Raising a lower bound with T1 and T2 operators, a few at a time: 6 electrons in 5 orbitals of oxamide with its C2–C4 bond stretched to 2.15 Å

Oxamide (C₂H₄N₂O₂, SMILES NC(=O)C(N)=O, with its heavy atoms numbered from the left), with its C2–C4 bond stretched from 1.54 to 2.15 Å. Bond lengths in Å: N1–C2 1.34; C2–O3 1.21. We keep 6 electrons in 5 delocalized RHF/6-31G* orbitals, named by their main parts, and freeze the other 40. Filled in the mean field: 1 = π(C2–O3) + p(N1), 2 = σ(C2–C4), 3 = π(C2–O3) − p(N1). Empty: 4 = σ*(C2–C4), 5 = π*(N1–C2–O3).

Let a_p and b_p remove an up and a down electron from orbital p, and E_pq = a_p†a_q + b_p†b_q. Then H = Σ h_pq E_pq + ½ Σ (pq|rs) (E_pq E_rs − δ_qr E_ps) is defined by these rounded integrals, with h_pq = h_qp and (pq|rs) = (qp|rs) = (rs|pq). Any others are set to zero. That can drop small repulsion integrals, apart from their mean field, which we add to h. With that and the rounding, this H is only a model of the active space. Energies are in millihartree.
h11 = −2321, h22 = −2261, h33 = −2100, h44 = −1819, h55 = −2015, h13 = −35, h15 = 132, h24 = −262, h35 = −9
(11|11) = 446, (11|22) = 307, (11|33) = 427, (11|44) = 321, (11|55) = 460, (22|22) = 558, (22|33) = 261, (22|44) = 506, (22|55) = 378, (33|33) = 464, (33|44) = 275, (33|55) = 406, (44|44) = 499, (44|55) = 387, (55|55) = 533
(12|12) = 9, (13|13) = 169, (14|14) = 8, (15|15) = 103, (24|24) = 150, (25|25) = 25, (34|34) = 2, (35|35) = 88, (45|45) = 22
(11|13) = 38, (11|15) = 4, (11|24) = 79, (11|35) = 23, (22|13) = 7, (22|15) = −75, (22|35) = −4, (33|13) = −18, (33|15) = 57, (33|24) = 56, (33|35) = −9, (44|13) = 20, (44|15) = −63, (44|35) = 6, (55|13) = 45, (55|15) = −54, (55|24) = 115, (55|35) = 22
(12|14) = 7, (12|25) = −14, (12|45) = −12, (13|15) = 20, (13|24) = 6, (13|35) = 114, (14|25) = −11, (14|45) = −10, (15|24) = −36, (15|35) = 26, (25|45) = 22

E₀ is the lowest energy of this finite-basis H for 6 electrons with total spin 0. ⟨H⟩ is linear in the moments γ_pq = ⟨E_pq⟩ and Γ(pq|rs) = ⟨E_pq E_rs⟩ − δ_qr γ_ps, the spin-free one- and two-electron reduced density matrices (RDMs). As H is real, we can take the state to be real, with γ_pq = γ_qp and Γ(pq|rs) = Γ(rs|pq) = Γ(qp|sr). Minimizing ⟨H⟩ over all values of the moments that meet a chosen set of necessary conditions is a semidefinite program, and gives a lower bound (the variational 2-RDM method, or bootstrap).

Our operators are the excitations E_pq, the triplet excitations M_pq = √6 b_p†a_q, the singlet pairs S_pq = b_q a_p + b_p a_q, the triplet pairs T_pq = √6 a_q a_p, the hole pairs S† and T†, and c_p = √2 a_p and c†. The square roots only clear fractions. Averaging a state over all directions of its spin leaves γ and Γ unchanged, so we always do so, for trial states too. Then γ and Γ determine the averages of our operators' products, through ⟨a_p†a_q⟩ = γ_pq/2, ⟨a_p†b_r†b_s a_q⟩ = [2Γ(pq|rs) + Γ(ps|rq)]/6 and ⟨a_p†a_r†a_s a_q⟩ = [Γ(pq|rs) − Γ(ps|rq)]/6, and the same with a and b exchanged.

The N-representability conditions that we impose are:
- Sum rules, two for the number of electrons and one for the total spin: Σ γ_pp = 6, Σ_r Γ(pq|rr) = 5γ_pq and Σ_r Γ(pr|rq) = −γ_pq.
- The square O†O has ⟨O†O⟩ ≥ 0 for every real combination O of the operators in a chosen basis, so that their moment matrix ⟨A†B⟩ is positive semidefinite. It has a block for each type of operator, and the constant 1 counts as type E. Complete blocks give the P (S, T), Q (S†, T†) and G (E, M) conditions.

For a cubic operator O, the three-body terms cancel in the anticommutator {O†, O} = O†O + OO†, which we take as its square. So ⟨{O†, O}⟩ ≥ 0 is one more condition on the same moments (Erdahl). Cubic operators in the basis get blocks of their own, with entries ⟨{A†, B}⟩. The blocks Ec and Ma hold the products E_pq c_r (spin 1/2) and M_pq a_r (spin 3/2), and if complete they give the T2 condition. Sc and Ta hold S_pq c_r (spin 1/2) and T_pq a_r (spin 3/2), and give T1. Not all are independent, as S_pq c_r + S_qr c_p + S_rp c_q = 0.

This H is small enough to diagonalize, so we do that first. To make a trial state, we take the main kets of the exact lowest state, and optimize and round their amplitudes. This trial state, which we don't normalize, gives an upper bound. In its kets, pq creates the singlet pair a_p†b_q† + a_q†b_p†, and pp creates a_p†b_p†.
ψ = 500|11 22 33⟩ − 77|11 33 44⟩ − 46|11 22 55⟩ − 44|22 33 55⟩ + 17|13 22 55⟩ − 15|15 22 33⟩ − 9|12 33 45⟩ − 8|11 33 55⟩ + 8|33 44 55⟩ − 7|11 22 35⟩ + 7|11 44 55⟩ + 6|15 24 33⟩ + 4|11 24 55⟩ − 3|11 24 33⟩ − 3|13 44 55⟩ + 3|15 33 44⟩ + 2|11 35 44⟩ − 2|22 33 44⟩ + |11 25 34⟩ + |24 33 55⟩
Its energy is U ≈ −8317.574, and its correlation energy, counted from its first ket, is 46. The orbitals hold 1.98, 1.95, 1.98, 0.05 and 0.04 electrons. By the gap we mean U minus the lower bound, and by a gain or loss a rise or fall of the lower bound. We also use E₀ to judge our progress and decide when to stop.

We start with every linear and quadratic operator in the basis. The bound is then −8319.521.

At each step we look for single operators or small groups that would rule out the current minimizer, and shortlist them, mainly by cheap estimates that use ψ. We try each candidate by solving again, and keep the one that raises the bound most per operator. Those that we show or work through are picked afterwards: the winner, and a sample that favours large gains and violations. Choices are made before rounding, and ties or very near ties are broken arbitrarily. Gains, losses and computed bounds follow from the rounded gaps, so a very small gain or loss shows as zero. Moments, matrix entries, weights and other diagnostics are each rounded from unrounded values, so they can disagree in the last digits, or show as zero when small. Numbers are computed in floating point unless they are called proved. Proved bounds are rounded outwards, and the windows between them come from the printed numbers, as do percentages. By the minimizer we mean the optimal moments, taken near their analytic centre if they aren't unique.

In tables, O combines the new operators, and perhaps some already in the basis, so that its square has a negative average at the minimizer.

Steps 1 and 2, showing only what we keep:
step | gap | add | O | ⟨{O†, O}⟩ | in ψ | gain
1 | 1.947 | E12c2, E52c4, E54c2 | E54c2 − 0.6 E52c4 − 0.4 E12c2 | −0.015 | 0.0035 | 0.515
2 | 1.432 | E25c4 | E52c4 + 0.03 E25c4 | −0.0046 | 0.0012 | 0.295

The dual solution is a certificate: it writes ⟨H⟩ as the bound plus nonnegative terms, such as weighted squares. A term's slack is its value in ψ, so the slacks add up to the gap and show where the bound, or ψ, falls short. In a tight certificate, an operator's square can therefore have a large weight only if the operator nearly annihilates ψ. A certificate's split into squares isn't unique, so squares that we quote in different places can come from different splits. If a square averages to −v at the minimizer, forcing it up to zero should raise the bound by about kv²/2, where k is its stiffness. A new operator often gains more than that, since it allows other squares too. One extra solve gives the stiffness of every square: 1/k = gᵀ(∇²Φ)⁻¹g, where g is the gradient of that average with respect to the independent moments, and Φ = −μ Σ log det is the interior-point solver's barrier, summed over the blocks and scalar inequalities, at the central path's point with μ = gap/200.

Step 3. The gap is 1.137. We try 39 candidates, and show 8.
(a) The minimizer has Γ(44|55) = 0.032 (0.005 in ψ) and Γ(14|52) = 0.0014 (−0.0002 in ψ; coefficient −22 in ⟨H⟩, counting every term with this moment). For A = M12a4 and B = M44a5,
⟨{A†, A}⟩ = 3γ11 − 2Γ(11|22) − 2Γ(11|44) − Γ(12|21) − Γ(14|41) + Γ(22|44) − Γ(24|42) = −0.0016
⟨{A†, B}⟩ = Γ(12|54) + 2Γ(14|52) = 0.0044, ⟨{B†, B}⟩ = 3γ44 − 3Γ(44|44) − Γ(44|55) − 2Γ(45|54) = 0.006
So O = A − 0.5B has ⟨{O†, O}⟩ = −0.0045, against 0.00078 in ψ.
Adding M12a4 and M44a5 would give the enlarged matrix the lowest eigenvalue −0.0036, whose eigenvector's square has stiffness 13000, which suggests a gain of 0.084. They gain 0.068, and separately they gain 0.007 and 0.000.
(b) The minimizer has γ44 = 0.0527 (0.0493 in ψ). For A = S44c2, B = S55c2 and C = S33c2,
⟨{A†, A}⟩ = 8 − 4γ22 − 8γ44 + 4Γ(22|44) + 4Γ(44|44) = −0.003
⟨{A†, B}⟩ = 4Γ(45|45) = 0.026, ⟨{B†, B}⟩ = 8 − 4γ22 − 8γ55 + 4Γ(22|55) + 4Γ(55|55) = 0.24
⟨{A†, C}⟩ = 4Γ(34|34) = 0.06, ⟨{B†, C}⟩ = 4Γ(35|35) = −0.73, ⟨{C†, C}⟩ = 8 − 4γ22 − 8γ33 + 4Γ(22|33) + 4Γ(33|33) = 7.77
So O = A − 0.2B − 0.02C has ⟨{O†, O}⟩ = −0.0089, against 0.0038 in ψ.
Adding S33c2, S44c2 and S55c2 would give eigenvalue −0.0088 and stiffness 2700, so we expect 0.10. They gain 0.087, and separately they gain 0.000, 0.010 and 0.000.
(c) The minimizer has Γ(45|54) = −0.013 (0.001 in ψ; coefficient 22 in ⟨H⟩). For A = E54c2, B = E12c2 and C = E54c4,
⟨{A†, A}⟩ = 2γ55 + Γ(22|44) − Γ(22|55) + 2Γ(45|54) = 0.00955
⟨{A†, B}⟩ = Γ(12|45) = 0.0233, ⟨{B†, B}⟩ = γ11 − Γ(11|22) + Γ(22|22) = 0.0594
⟨{A†, C}⟩ = Γ(24|44) − Γ(24|55) − Γ(25|54) = 0.0090, ⟨{B†, C}⟩ = 0, ⟨{C†, C}⟩ = γ55 + Γ(44|44) − Γ(44|55) = 0.060
So O = A − 0.4B − 0.1C has ⟨{O†, O}⟩ = −0.00079, against 0.0024 in ψ.
Adding E54c4 would give eigenvalue −0.0012 and stiffness 81000, so we expect 0.058. It gains 0.055.
Gains from other candidates: E14c2 → 0.036; E24c5 → 0.054; E52c2 → 0.021; S44c2 → 0.010; S44c2 and S55c2 → 0.034.
We keep E54c4, which takes two electrons from σ*(C2–C4) and puts one into π*(N1–C2–O3). Since E54c4 takes an electron from the nearly empty σ*(C2–C4), and its adjoint takes an electron from the nearly empty π*(N1–C2–O3), both nearly annihilate ψ, and its square averages to only 0.083 there. The new certificate has E54c4 in the square of E54c2 − 0.39 E12c2 − 0.14 E54c4 + …, with weight 54, and its cross terms with E54c4 supply 15 of the coefficient 44 of Γ(25|54) in ⟨H⟩.

Step 4. The gap is 1.082. We try 42 candidates, and show 9.
Slack in each block or other part of the certificate, leaving out any that rounds to zero: E 0.63, M 0.04, S 0.10, S† 0.13, T† 0.03, Ec 0.15.
Terms with most slack, taking at most one from each block: the square of E12 − 0.62 E54 + 0.4 E45 − 0.35 E21 + … with weight 19 has 0.26; the square of E54c2 − 0.4 E12c2 − 0.38 E52c4 − 0.12 E54c4 + … with weight 59 has 0.14; the square of S55 + 0.22 S44 + 0.21 S24 + 0.09 S11 + … with weight 48 has 0.08.
The minimizer has Γ(45|54) = −0.013 (0.001 in ψ; coefficient 22 in ⟨H⟩). For A = E54c2, B = E12c2, C = E45c2 and D = E54c4,
⟨{A†, A}⟩ = 2γ55 + Γ(22|44) − Γ(22|55) + 2Γ(45|54) = 0.01059
⟨{A†, B}⟩ = Γ(12|45) = 0.02324, ⟨{B†, B}⟩ = γ11 − Γ(11|22) + Γ(22|22) = 0.0597
⟨{A†, C}⟩ = 2Γ(45|45) = 0.0134, ⟨{B†, C}⟩ = Γ(12|54) = 0.0016, ⟨{C†, C}⟩ = 2γ44 − Γ(22|44) + Γ(22|55) + 2Γ(45|54) = 0.130
⟨{A†, D}⟩ = Γ(24|44) − Γ(24|55) − Γ(25|54) = 0.0082, ⟨{B†, D}⟩ = 0, ⟨{C†, D}⟩ = 0, ⟨{D†, D}⟩ = γ55 + Γ(44|44) − Γ(44|55) = 0.060
So O = A − 0.4B − 0.1C − 0.1D has ⟨{O†, O}⟩ = −0.00074, against 0.0021 in ψ.
Adding E45c2 would give eigenvalue −0.00074 and stiffness 100000, so we expect 0.027. It gains 0.038.
Other candidates:
add | lowest eigenvector of the enlarged matrix | eigenvalue −v | eigenvector's square in ψ | k | kv²/2 | gain
E12c4 | 0.8 E12c4 + 0.4 E54c2 − 0.4 E54c4 − 0.09 E52c4 + … | −0.0036 | 0.0040 | 10000 | 0.065 | 0.116
E14c4 | 0.8 E54c2 − 0.6 E12c2 − 0.2 E54c4 − 0.06 E14c4 + … | −0.0015 | 0.0021 | 62000 | 0.070 | 0.094
E24c5 | 0.9 E54c2 − 0.4 E12c2 − 0.1 E54c4 − 0.019 E24c5 + … | −0.0011 | 0.0013 | 150000 | 0.091 | 0.070
E42c5 | 0.9 E54c2 − 0.4 E12c2 − 0.1 E54c4 + 0.08 E42c5 + … | −0.00061 | 0.0017 | 210000 | 0.039 | 0.038
E52c2 | 0.7 E54c2 + 0.6 E52c4 − 0.3 E54c4 − 0.04 E52c2 + … | −0.00065 | 0.0035 | 41000 | 0.009 | 0.019
M12a5, M22a4 | M22a4 + 0.2 M12a5 | −0.0034 | 0.00049 | 20000 | 0.12 | 0.079
S33c2, S44c2, S55c2 | S44c2 − 0.2 S55c2 − 0.023 S33c2 | −0.0081 | 0.0030 | 2900 | 0.10 | 0.079
S44c2, S55c2 | S44c2 − 0.1 S55c2 | −0.0050 | 0.0013 | 2400 | 0.030 | 0.026
We keep E12c4, which takes two electrons from σ(C2–C4) and σ*(C2–C4) and puts one into π(C2–O3) + p(N1). Since E12c4 puts an electron into the nearly full π(C2–O3) + p(N1), and its adjoint puts an electron into the nearly full σ(C2–C4), both nearly annihilate ψ, and its square averages to only 0.010 there. The new certificate has E12c4 in the square of E54c2 + 0.54 E12c4 − 0.35 E12c2 − 0.31 E54c4 + …, with weight 71, and its cross terms with E12c4 supply 27 of the coefficient 158 of Γ(11|24) in ⟨H⟩.

Step 5. The gap is 0.966. We try 42 candidates, and show 7.
For A = E14c2 and B = E21c4,
⟨{A†, A}⟩ = 2γ11 − Γ(11|22) + 2Γ(14|41) + Γ(22|44) = −0.0016
⟨{A†, B}⟩ = −Γ(12|12) = −0.009, ⟨{B†, B}⟩ = 2γ22 + Γ(11|44) + 2Γ(12|21) − Γ(22|44) = 0.13
So O = A + 0.1B has ⟨{O†, O}⟩ = −0.0021, against 0.0020 in ψ.
Adding E14c2 and E21c4 would give eigenvalue −0.0044 and stiffness 5900, so we expect 0.057. They gain 0.076, and separately they gain 0.023 and 0.051.
Other candidates:
add | eigenvector | −v | in ψ | k | kv²/2 | gain
E14c2 | 0.9 E14c2 + 0.3 E54c2 − 0.3 E12c4 − 0.1 E12c2 + … | −0.0026 | 0.0018 | 6600 | 0.022 | 0.023
E14c4 | 0.8 E54c2 − 0.6 E12c2 − 0.2 E54c4 − 0.05 E14c4 + … | −0.0011 | 0.0019 | 75000 | 0.045 | 0.078
E21c4 | 0.9 E12c4 − 0.3 E54c4 − 0.1 E21c4 + 0.08 E54c2 + … | −0.0018 | 0.0043 | 14000 | 0.023 | 0.051
E24c5 | 0.9 E54c2 − 0.4 E12c2 − 0.1 E54c4 − 0.02 E24c5 + … | −0.0011 | 0.0014 | 99000 | 0.060 | 0.089
M21a2, M52a4 | 0.8 M21a2 − 0.7 M52a4 | −0.0029 | 0.00062 | 15000 | 0.063 | 0.044
S33c2, S44c2, S55c2 | S44c2 − 0.2 S55c2 − 0.025 S33c2 | −0.0062 | 0.0032 | 2700 | 0.052 | 0.043
We keep E24c5, which takes two electrons from σ*(C2–C4) and π*(N1–C2–O3) and puts one into σ(C2–C4).

Step 6. The gap is 0.877. We try 43 candidates, and show 12.
(a) The minimizer has Γ(45|54) = −0.008 (0.001 in ψ; coefficient 22 in ⟨H⟩). For A = E54c2, B = E12c2, C = E54c4 and D = E14c4,
⟨{A†, A}⟩ = 2γ55 + Γ(22|44) − Γ(22|55) + 2Γ(45|54) = 0.01219
⟨{A†, B}⟩ = Γ(12|45) = 0.02445, ⟨{B†, B}⟩ = γ11 − Γ(11|22) + Γ(22|22) = 0.05939
⟨{A†, C}⟩ = Γ(24|44) − Γ(24|55) − Γ(25|54) = 0.0077, ⟨{B†, C}⟩ = 0, ⟨{C†, C}⟩ = γ55 + Γ(44|44) − Γ(44|55) = 0.068
⟨{A†, D}⟩ = −Γ(14|25) − Γ(15|24) = −0.1037, ⟨{B†, D}⟩ = Γ(24|24) = −0.3040, ⟨{C†, D}⟩ = γ15 − Γ(15|44) = −0.049, ⟨{D†, D}⟩ = γ11 − Γ(11|44) + Γ(44|44) = 1.93
So O = A − 0.8B − 0.2C − 0.07D has ⟨{O†, O}⟩ = −0.00073, against 0.0046 in ψ.
Adding E14c4 would give eigenvalue −0.0013 and stiffness 68000, so we expect 0.057. It gains 0.105.
(b) The minimizer has Γ(14|41) = −0.0495 (−0.0486 in ψ; coefficient 8 in ⟨H⟩). For A = E14c2,
⟨{A†, A}⟩ = 2γ11 − Γ(11|22) + 2Γ(14|41) + Γ(22|44) = −0.0022
So O = A has ⟨{O†, O}⟩ = −0.0022, against 0.0014 in ψ.
Adding E14c2 would give eigenvalue −0.0036 and stiffness 6000, so we expect 0.039. It gains 0.034.
Gains from other candidates: E21c4 → 0.048; E34c2 → 0.003; E41c4 → 0.022; E42c1 → 0.006; E52c2 → 0.018; E55c5 → 0.013; M12a5, M21a5 and M22a4 → 0.085; M12a5 and M22a4 → 0.065; M21a2 and M52a4 → 0.038; S11c2 and S44c2 → 0.004.
We keep E14c4, which takes two electrons from σ*(C2–C4) and puts one into π(C2–O3) + p(N1). To see why E12c2 and E14c4 go together, note that (E12c2)†|11 33 44⟩ = (E14c4)†|11 22 33⟩. These kets have amplitudes −77 and 500 in ψ, so they cancel in the adjoint of E12c2 + 0.15 E14c4. Its square averages to 0.018 in ψ, against 0.065 for E12c2 alone. The new certificate has E14c4 in the square of E54c2 − 0.56 E12c2 + 0.35 E12c4 − 0.04 E14c4 + …, with weight 87.

Step 7. The gap is 0.772. We try 44 candidates, and show 8.
Slack by part: E 0.28, M 0.06, S 0.11, S† 0.09, T† 0.01, Ec 0.22.
The minimizer has Γ(12|12) = 0.009 (0.004 in ψ; coefficient 9 in ⟨H⟩) and Γ(14|41) = −0.0500 (−0.0486 in ψ; coefficient 8 in ⟨H⟩). For A = E14c2, B = E12c4, C = E54c4 and D = E21c4,
⟨{A†, A}⟩ = 2γ11 − Γ(11|22) + 2Γ(14|41) + Γ(22|44) = −0.0009
⟨{A†, B}⟩ = −γ11 − Γ(12|21) − Γ(14|41) + Γ(24|42) = 0.0002, ⟨{B†, B}⟩ = 2γ11 − Γ(11|44) + 2Γ(12|21) + Γ(22|44) = 0.0087
⟨{A†, C}⟩ = −Γ(12|45) − Γ(15|42) = −0.0031, ⟨{B†, C}⟩ = Γ(12|45) = 0.024, ⟨{C†, C}⟩ = γ55 + Γ(44|44) − Γ(44|55) = 0.072
⟨{A†, D}⟩ = −Γ(12|12) = −0.009, ⟨{B†, D}⟩ = 2Γ(12|12) = 0.018, ⟨{C†, D}⟩ = Γ(12|54) = 0.002, ⟨{D†, D}⟩ = 2γ22 + Γ(11|44) + 2Γ(12|21) − Γ(22|44) = 0.13
So O = A − 0.9B + 0.3C + 0.2D has ⟨{O†, O}⟩ = −0.0072, against 0.0071 in ψ.
Adding E14c2 and E21c4 would give eigenvalue −0.0041 and stiffness 5700, so we expect 0.048. They gain 0.061, and separately they gain 0.023 and 0.039.
Other candidates:
add | eigenvector | −v | in ψ | k | kv²/2 | gain
E14c2 | 0.8 E14c2 + 0.4 E54c2 − 0.3 E12c4 − 0.2 E12c2 + … | −0.0022 | 0.0018 | 6200 | 0.015 | 0.023
E14c2, E21c4, E24c1 | 0.8 E14c2 − 0.5 E12c4 + 0.2 E21c4 + 0.2 E54c4 + … | −0.0052 | 0.0028 | 4900 | 0.066 | 0.077
E21c4 | 0.9 E12c4 − 0.3 E54c4 − 0.1 E21c4 + 0.08 E12c2 + … | −0.0020 | 0.0041 | 15000 | 0.030 | 0.039
E24c1 | 0.9 E12c4 − 0.3 E54c4 + 0.1 E12c2 + 0.06 E24c1 + … | −0.00043 | 0.0038 | 18000 | 0.002 | 0.006
E32c2 | 0.7 E54c2 + 0.4 E12c4 + 0.4 E52c4 + 0.05 E32c2 + … | −0.00013 | 0.0013 | 760000 | 0.006 | 0.010
M12a5, M22a4 | M22a4 + 0.2 M12a5 | −0.0029 | 0.00042 | 25000 | 0.11 | 0.071
S33c2, S44c2, S55c2 | S44c2 − 0.2 S55c2 − 0.022 S33c2 | −0.0057 | 0.0021 | 3600 | 0.058 | 0.046
We keep E21c4, which takes two electrons from π(C2–O3) + p(N1) and σ*(C2–C4) and puts one into σ(C2–C4).

Step 8. The gap is 0.733. We try 43 candidates, and show 5.
Gains from some candidates: E14c2 → 0.022; E34c2 → 0.008; E52c2 → 0.015; M12a5 and M22a4 → 0.049; S33c2, S44c2 and S55c2 → 0.034.
A larger group can help where its members can't. So when progress is slow, we may also add many of a block's operators at once, and repeatedly drop those that the certificate needs least. Of the groups along the way that are small enough for one step (never over 14) and keep over 15% of the gain that the pruning starts with, we take the one that gains most per operator. Blocks that are hardly violated or lack fewer than four operators are left out. A dash means that the operators added gain too little to be worth pruning, or that pruning left no such group. In block Ec the pruning starts from only 64 of the missing operators.
block | lowest eigenvalue if complete | missing operators | gain from all | group left by pruning | its gain | per operator
Ec | −0.011 | 116 | 0.684 | E14c2, E22c5, E24c1, E25c2 | 0.121 | 0.030
Ma | −0.0072 | 50 | 0.528 | M12a5, M13a4, M14a5, M31a4, M34a5, M42a4, M51a2, M51a4, M52a5, M53a4, M54a5 | 0.111 | 0.010
Sc | −0.010 | 50 | 0.396 | S11c3, S14c2, S25c4, S33c1, S44c1, S55c1 | 0.126 | 0.021
We keep E14c2, E22c5, E24c1 and E25c2.

Step 9. The gap is 0.612. We try 36 candidates, and show 8.
Terms with most slack: the square of E54c2 − 0.48 E12c2 + 0.4 E52c4 + 0.33 E12c4 + … with weight 105 has 0.16; the square of E24 − 0.69 E15 + 0.19 E55 + 0.18 E42 + … with weight 124 has 0.10; the square of S55 + 0.25 S44 + 0.09 S33 + 0.09 S11 + … with weight 26 has 0.039.
add | eigenvector | −v | in ψ | k | kv²/2 | gain
E15c5 | 0.8 E54c2 − 0.5 E12c2 + 0.2 E12c4 − 0.008 E15c5 + … | −0.00013 | 0.00091 | 1800000 | 0.015 | 0.016
E32c2 | 0.7 E54c2 + 0.5 E52c4 − 0.4 E12c2 + 0.06 E32c2 + … | −0.00018 | 0.00075 | 850000 | 0.014 | 0.026
E33c5 | 0.8 E54c2 − 0.4 E12c2 − 0.3 E25c2 − 0.01 E33c5 + … | −0.000023 | 0.0010 | 2400000 | 0.001 | 0.003
E34c2 | 0.7 E54c2 + 0.5 E14c2 − 0.4 E12c2 − 0.2 E34c2 + … | −0.00039 | 0.0010 | 36000 | 0.003 | 0.009
E42c1 | 0.7 E25c2 − 0.6 E14c2 + 0.3 E22c5 − 0.008 E42c1 + … | −0.000066 | 0.00074 | 360000 | 0.001 | 0.004
E51c1 | 0.7 E54c2 − 0.5 E25c2 − 0.3 E12c2 − 0.005 E51c1 + … | −0.000044 | 0.0010 | 1300000 | 0.001 | 0.005
E51c5 | 0.8 E54c2 − 0.4 E12c2 + 0.3 E12c4 + 0.05 E51c5 + … | −0.00011 | 0.0011 | 1500000 | 0.009 | 0.013
M12a5, M22a4 | M22a4 + 0.2 M12a5 | −0.00087 | 0.00043 | 31000 | 0.012 | 0.009
We keep E32c2, which takes two electrons from σ(C2–C4) and puts one into π(C2–O3) − p(N1).

Step 10. The gap is 0.586. We try 37 candidates, and show 6.
add | eigenvector | −v | in ψ | k | kv²/2 | gain
E15c1 | 0.7 E25c2 − 0.5 E54c2 + 0.3 E22c5 − 0.04 E15c1 + … | −0.000069 | 0.00086 | 340000 | 0.001 | 0.006
E15c5 | 0.8 E54c2 − 0.5 E12c2 + 0.2 E12c4 − 0.008 E15c5 + … | −0.00013 | 0.00090 | 1700000 | 0.014 | 0.020
E34c2 | 0.7 E54c2 − 0.4 E12c2 − 0.3 E52c4 − 0.2 E34c2 + … | −0.00020 | 0.0010 | 71000 | 0.001 | 0.005
E34c4 | 0.8 E54c2 − 0.5 E12c2 + 0.2 E12c4 + 0.022 E34c4 + … | −0.00016 | 0.00069 | 790000 | 0.010 | 0.025
E55c5 | 0.6 E54c2 − 0.6 E25c2 − 0.3 E12c2 + 0.04 E55c5 + … | −0.000064 | 0.00087 | 740000 | 0.002 | 0.008
M12a5, M22a4 | M22a4 + 0.2 M12a5 | −0.00087 | 0.00043 | 34000 | 0.013 | 0.011
We keep E34c4, which takes two electrons from σ*(C2–C4) and puts one into π(C2–O3) − p(N1).

Step 11. The gap is 0.561. We try 42 candidates, and show 8.
Slack by part: E 0.16, M 0.05, S 0.05, S† 0.05, T† 0.04, Ec 0.21.
add | eigenvector | −v | in ψ | k | kv²/2 | gain
E11c5 | 0.6 E25c2 + 0.4 E14c2 − 0.4 E54c2 + 0.03 E11c5 + … | −0.00024 | 0.0014 | 51000 | 0.001 | 0.017
E15c1 | 0.7 E25c2 + 0.4 E14c2 − 0.3 E12c4 − 0.05 E15c1 + … | −0.00014 | 0.0012 | 57000 | 0.001 | 0.007
E15c5 | 0.8 E54c2 − 0.5 E12c2 + 0.3 E12c4 − 0.009 E15c5 + … | −0.00015 | 0.00075 | 1800000 | 0.020 | 0.028
E24c3 | 0.9 E25c2 + 0.4 E22c5 + 0.3 E14c2 − 0.012 E24c3 + … | −0.000019 | 0.00058 | 110000 | <0.001 | 0.001
E45c2 | 0.7 E25c2 + 0.5 E14c2 + 0.4 E22c5 − 0.09 E45c2 + … | −0.00049 | 0.0011 | 32000 | 0.004 | 0.010
E52c2 | 0.9 E52c4 + 0.3 E54c2 − 0.2 E54c4 − 0.03 E52c2 + … | −0.00045 | 0.00080 | 88000 | 0.009 | 0.019
E55c5 | 0.6 E25c2 − 0.4 E54c2 − 0.3 E12c4 − 0.05 E55c5 + … | −0.00010 | 0.0011 | 95000 | <0.001 | 0.012
M12a5, M22a4 | M22a4 + 0.2 M12a5 | −0.00088 | 0.00046 | 36000 | 0.014 | 0.012
We keep E15c5, which takes two electrons from π*(N1–C2–O3) and puts one into π(C2–O3) + p(N1).

Step 12. The gap is 0.533. We try 39 candidates, and show 9.
add | eigenvector | −v | in ψ | k | kv²/2 | gain
E35c3 | 0.5 E54c2 − 0.5 E25c2 − 0.5 E14c2 + 0.03 E35c3 + … | −0.000051 | 0.0013 | 73000 | <0.001 | 0.004
E42c5 | 0.6 E14c2 + 0.5 E52c4 + 0.5 E54c2 + 0.04 E42c5 + … | −0.000074 | 0.00062 | 440000 | 0.001 | 0.007
E43c2 | 0.7 E25c2 + 0.5 E14c2 + 0.3 E22c5 − 0.004 E43c2 + … | −0.000059 | 0.0010 | 42000 | <0.001 | 0.001
E45c2 | 0.7 E25c2 + 0.5 E14c2 + 0.3 E22c5 − 0.1 E45c2 + … | −0.00059 | 0.0011 | 31000 | 0.005 | 0.013
E45c4 | 0.6 E14c2 − 0.5 E54c2 − 0.4 E12c4 − 0.05 E45c4 + … | −0.00010 | 0.0017 | 61000 | <0.001 | 0.009
E51c1 | 0.6 E25c2 + 0.5 E14c2 − 0.4 E54c2 + 0.008 E51c1 + … | −0.00011 | 0.0013 | 59000 | <0.001 | 0.007
E52c2 | 0.9 E52c4 + 0.3 E54c2 − 0.2 E54c4 − 0.03 E52c2 + … | −0.00049 | 0.00085 | 75000 | 0.009 | 0.018
E55c5 | 0.7 E25c2 + 0.4 E14c2 + 0.4 E22c5 − 0.05 E55c5 + … | −0.000081 | 0.0010 | 72000 | <0.001 | 0.006
M12a5, M22a4 | M22a4 + 0.2 M12a5 | −0.00080 | 0.00045 | 36000 | 0.012 | 0.010
We keep E52c2, which takes two electrons from σ(C2–C4) and puts one into π*(N1–C2–O3).

Step 13. The gap is 0.515. We try 43 candidates, and show 8.
add | eigenvector | −v | in ψ | k | kv²/2 | gain
E11c5 | 0.6 E25c2 + 0.4 E14c2 − 0.4 E54c2 + 0.03 E11c5 + … | −0.00021 | 0.0012 | 59000 | 0.001 | 0.017
E15c1 | 0.6 E25c2 − 0.4 E54c2 − 0.3 E12c4 − 0.05 E15c1 + … | −0.00016 | 0.0010 | 100000 | 0.001 | 0.014
E32c4 | 0.5 E54c2 + 0.5 E12c4 − 0.4 E14c2 + 0.3 E32c4 + … | −0.00056 | 0.0016 | 27000 | 0.004 | 0.015
E33c5 | 0.5 E25c2 − 0.5 E54c2 + 0.4 E14c2 + 0.016 E33c5 + … | −0.000056 | 0.0010 | 90000 | <0.001 | 0.007
E45c2 | 0.6 E14c2 + 0.6 E25c2 + 0.3 E22c5 − 0.07 E45c2 + … | −0.00030 | 0.00090 | 32000 | 0.001 | 0.007
E45c4 | 0.6 E14c2 − 0.5 E54c2 − 0.3 E12c4 − 0.05 E45c4 + … | −0.000090 | 0.0015 | 60000 | <0.001 | 0.009
E51c1 | 0.6 E25c2 + 0.4 E14c2 − 0.4 E54c2 + 0.008 E51c1 + … | −0.00010 | 0.0011 | 75000 | <0.001 | 0.007
M12a5, M22a4 | M22a4 + 0.2 M12a5 | −0.00080 | 0.00045 | 38000 | 0.012 | 0.012
We keep E11c5, which takes two electrons from π(C2–O3) + p(N1) and π*(N1–C2–O3) and puts one into π(C2–O3) + p(N1).

Steps 14 and 15, showing only what we keep:
step | gap | add | O | ⟨{O†, O}⟩ | in ψ | gain
14 | 0.498 | E32c4 | (no short one found with round coefficients and a sizeable violation) | – | – | 0.015
15 | 0.483 | E42c1 | (no short one found with round coefficients and a sizeable violation) | – | – | 0.012

Step 16. The gap is 0.471. We try 55 candidates, and show 6.
Gains from some candidates: E13c3, E31c1, E42c5 and E55c1 → 0.031; E35c5, E53c5, E55c1 and E55c3 → 0.011; E42c5 → 0.007; M12a5 and M22a4 → 0.004; M12a5, M22a4, M52a5 and M54a5 → 0.007; S33c1, S44c1, S55c1 and S55c3 → 0.014.
We again add many operators at once and prune them. In block Ec the pruning starts from only 64 of the missing operators.
block | lowest eigenvalue if complete | missing operators | gain from all | group left by pruning | its gain | per operator
Ec | −0.0052 | 105 | 0.422 | E11c1, E11c3, E15c1, E22c1, E31c3, E33c3, E35c1, E35c5, E44c1, E53c1, E53c5, E55c1 | 0.099 | 0.0083
Ma | −0.0038 | 50 | 0.266 | M12a5, M14a5, M22a4, M23a4, M31a5, M32a5, M34a5, M42a3, M42a4, M51a2, M51a3, M51a4, M52a3, M52a5 | 0.068 | 0.0049
Sc | −0.0042 | 50 | 0.158 | S11c3, S11c5, S22c1, S22c3, S25c4, S33c1, S33c5, S44c1, S44c3, S45c2, S55c1, S55c3 | 0.045 | 0.0038
We keep E11c1, E11c3, E15c1, E22c1, E31c3, E33c3, E35c1, E35c5, E44c1, E53c1, E53c5 and E55c1.

Steps 17 to 36, showing only what we keep:
step | gap | add | O | ⟨{O†, O}⟩ | in ψ | gain
17 | 0.372 | E55c3 | (no short one found with round coefficients and a sizeable violation) | – | – | 0.023
18 | 0.349 | E31c5 | (no short one found with round coefficients and a sizeable violation) | – | – | 0.026
19 | 0.323 | E33c1 | (no short one found with round coefficients and a sizeable violation) | – | – | 0.018
20 | 0.305 | E34c2 | (no short one found with round coefficients and a sizeable violation) | – | – | 0.015
21 | 0.290 | E44c5 | (no short one found with round coefficients and a sizeable violation) | – | – | 0.014
22 | 0.276 | E13c1 | (no short one found with round coefficients and a sizeable violation) | – | – | 0.009
23 | 0.267 | E53c3 | (no short one found with round coefficients and a sizeable violation) | – | – | 0.010
24 | 0.257 | E51c1 | (no short one found with round coefficients and a sizeable violation) | – | – | 0.007
25 | 0.250 | E33c5 | (no short one found with round coefficients and a sizeable violation) | – | – | 0.009
26 | 0.241 | E42c5 | (no short one found with round coefficients and a sizeable violation) | – | – | 0.006
27 | 0.235 | E13c3 | (no short one found with round coefficients and a sizeable violation) | – | – | 0.008
28 | 0.227 | E45c2 | (no short one found with round coefficients and a sizeable violation) | – | – | 0.009
29 | 0.218 | E31c1 | (no short one found with round coefficients and a sizeable violation) | – | – | 0.006
30 | 0.212 | E51c3 | (no short one found with round coefficients and a sizeable violation) | – | – | 0.005
31 | 0.207 | E51c5 | (no short one found with round coefficients and a sizeable violation) | – | – | 0.002
32 | 0.205 | E21c2 | (no short one found with round coefficients and a sizeable violation) | – | – | 0.008
33 | 0.197 | E41c4 | (no short one found with round coefficients and a sizeable violation) | – | – | 0.008
34 | 0.189 | E45c4 | (no short one found with round coefficients and a sizeable violation) | – | – | 0.004
35 | 0.185 | E55c5 | (no short one found with round coefficients and a sizeable violation) | – | – | 0.004
36 | 0.181 | E43c2 | (no short one found with round coefficients and a sizeable violation) | – | – | 0.005

At steps 12, 24, 26 and 31 we also tried adding many operators at once and pruning them, but got no better small group. With 52 operators added, the bound is −8317.750 and the gap is 0.176. We stop here to keep the program small.

To judge what completing one block would gain, we can add up kv²/2 over the negative eigenvectors that it would have at the last minimizer:
block | lowest eigenvalue | Σ kv²/2 | gain
Ec | −0.0018 | 0.13 | 0.127
Ma | −0.0010 | 0.028 | 0.050
Sc | −0.00091 | 0.018 | 0.022
Ta | 0 | 0 | 0.000
Completing every cubic block would leave a gap of 0.047.

To see which of the first 18 choices still matter, we take each out of the final basis in turn:
operators | gain when added | loss if removed now
E12c2, E52c4, E54c2 | 0.515 | 0.094
E25c4 | 0.295 | 0.034
E54c4 | 0.055 | 0.015
E12c4 | 0.116 | 0.006
E24c5 | 0.089 | 0.028
E14c4 | 0.105 | 0.018
E21c4 | 0.039 | 0.005
E14c2, E22c5, E24c1, E25c2 | 0.121 | 0.106
E32c2 | 0.026 | 0.009
E34c4 | 0.025 | 0.008
E15c5 | 0.028 | 0.057
E52c2 | 0.018 | 0.004
E11c5 | 0.017 | 0.016
E32c4 | 0.015 | 0.006
E42c1 | 0.012 | 0.024
E11c1, E11c3, E15c1, E22c1, E31c3, E33c3, E35c1, E35c5, E44c1, E53c1, E53c5, E55c1 | 0.099 | 0.175
E55c3 | 0.023 | 0.006
E31c5 | 0.026 | 0.004

The sum-of-squares certificate for the conditions that we chose, rounded to rational numbers and verified in exact arithmetic, proves E₀ ≥ −8317.751. These are some of its main squares:
weight | operator | slack
95 | S22† + 0.16 S11† + 0.16 S44† + 0.04 S33† + … | 0.015
93 | E25c2 − 0.71 E31c3 − 0.55 E11c1 + 0.55 E22c5 + … | 0.009
83 | E54c2 + 0.65 E52c4 + 0.52 E11c1 − 0.44 E12c2 + … | 0.019
30 | E11c1 + 0.84 E21c2 + 0.7 E51c5 − 0.59 E45c4 + … | 0.007
27 | E15c1 + 0.86 E11c5 + 0.68 E31c3 + 0.63 E33c1 + … | 0.032
0.70 | E45c4 − 0.84 E22c1 − 0.76 E44c1 − 0.73 E35c1 + … | 0.001
Note that (E15c1)†|11 22 33⟩ = −0.5 (E11c5)†|11 22 33⟩. So this ket of ψ is annihilated by the adjoint of E15c1 + 0.5 E11c5. Its square averages to 0.019 in ψ, against 2.0 for E15c1 alone.

With the trial state, we have proved −8317.751 ≤ E₀ ≤ −8317.574, a window of 0.177, or 0.38% of ψ's correlation energy. Our earlier diagonalization gave E₀ ≈ −8317.602, so the lower bound is off by 0.149 and the upper by 0.028.